15 pairs in 30 levels of a Dirac cone, with two bands

A grain has 30 twofold levels at ε₁, …, ε₃₀ = 0, 0.5, 1, 1.6, 2.2, 2.8, 3.4, 4.1, 4.8, 5.6, 6.4, 7.4, 8.5, 9.8, 11.8, 17.2, 19.2, 20.5, 21.6, 22.6, 23.4, 24.2, 24.9, 25.6, 26.2, 26.8, 27.4, 28, 28.5, 29. With b_i† creating a pair in level i and n_i = b_i†b_i = 0 or 1, H = Σ 2ε_i n_i − Σ G_ij b_i†b_j, where G_ij = 0.2 among odd levels, 0.1 among even ones and −0.3 between the two. Bound the lowest energy E of 30 electrons that are all paired (1.6×10⁸ states).

Bounds are rounded outwards (lower ones down, upper ones up). Gaps come from the printed numbers.

The best single filling of 15 levels gives E ≤ 139.8 − 2.3 = 137.5. Second-order perturbation theory lowers that by 0.3²/10.9 + 0.3²/17.5 + 0.3²/17.5 + 0.3²/18.7 + … (225 terms) ≈ 0.358, to 137.142, which the bounds below show to be over E. ⟨H⟩ is linear in the positive matrix P_ij = ⟨b_i†b_j⟩ of trace 15, and a single pair's energies are ≥ −0.62, 0.81, 1.75, 3.06, …, so E ≥ 15·(−0.62) = −9.30. Yang's cap of 15·16/30 = 8 on P's eigenvalues gives E ≥ 8·(−0.62) + 7·0.81 ≥ 0.71.

Projected BCS gives E ≤ 137.105, a gain of 0.395 on the single filling, and gaps are shares of that. Minimizing ⟨H⟩ under more and more conditions that every state obeys (⪰ 0 marks a Gram matrix) gives lower bounds:
(1) P ⪰ 0, ⟨n_i⟩ ≤ 1 and Σ⟨n_i⟩ = 15 (465 moments, 0.4 s): E ≥ 81.443, gap 14092%. This optimum has |P(1,2)| = 1.00, above √((1 − ⟨n₁⟩)(1 − ⟨n₂⟩)) = √((1 − 1.00)(1 − 1.00)), which (2) forbids.
(2) Holes, ⟨b_i b_j†⟩ ⪰ 0 (465 moments, 0.3 s): E ≥ 137.065, gap 10%.
(3) Positive density matrices for all 435 sets of two levels (900 moments, 2 s): E ≥ 137.065, no gain to these digits.
(4) ⟨n_i n_j⟩ ⪰ 0 and Σ_j ⟨n_i n_j⟩ = 15⟨n_i⟩ (900 moments, 2 s): E ≥ 137.065, no gain to these digits.
(5) The 60 matrices ⟨m b_i†b_j + (1 − m) b_j b_i†⟩ ⪰ 0, with m = n_k or 1 − n_k and i, j ≠ k (900 moments, 5 s): E ≥ 137.065, no gain to these digits.
At (5), dropping (2) gives 137.048, (3) gives 137.065 and (4) gives 137.065.

Some of the moments at some of these optima (uncertified), beside the trial states':
optimum | (1) | (2) | (4) | projected BCS
⟨n₁⟩ | 1.00 | 1.00 | 1.00 | 1.00
⟨n₁₂⟩ | 1.00 | 1.00 | 1.00 | 1.00
⟨n₁₃⟩ | 1.00 | 1.00 | 1.00 | 1.00
⟨n₁₄⟩ | 1.00 | 1.00 | 1.00 | 1.00
⟨n₁₅⟩ | 0.71 | 1.00 | 1.00 | 1.00
⟨n₁₆⟩ | 0.05 | 0.003 | 0.003 | 0.002
⟨n₁₇⟩ | 0.04 | 0.002 | 0.002 | 0.002
⟨n₁₈⟩ | 0.02 | 0.002 | 0.002 | 0.001
⟨n₁₉⟩ | 0.03 | 0.002 | 0.002 | 0.001
⟨n₃₀⟩ | 0.01 | 0.0005 | 0.0005 | 0.0005
P(15,1) | 0.84 | 0.002 | 0.002 | 0.001
P(15,14) | −0.84 | −0.002 | −0.002 | −0.002
P(15,16) | −0.18 | −0.03 | −0.03 | −0.02
P(15,17) | 0.18 | 0.02 | 0.02 | 0.02
P(15,30) | −0.07 | −0.01 | −0.01 | −0.01
P's top eigenvalue | 15.00 | 1.03 | 1.03 | 1.03

In all, E is 137.065 to 137.105, with the lower bound from step (2), whose own certificate isn't printed. Other sectors are bounded by separate runs of step (5) and of the trial states. A single electron added to level 16 blocks it and brings ε = 17.2, for an energy of 154.315 to 154.349, while 15 pairs have 137.065 to 137.105 and 16 have 171.309 to 171.369. The first minus the mean of the other two, an odd–even difference, is 0.078 to 0.162, so an unpaired electron in this level costs energy.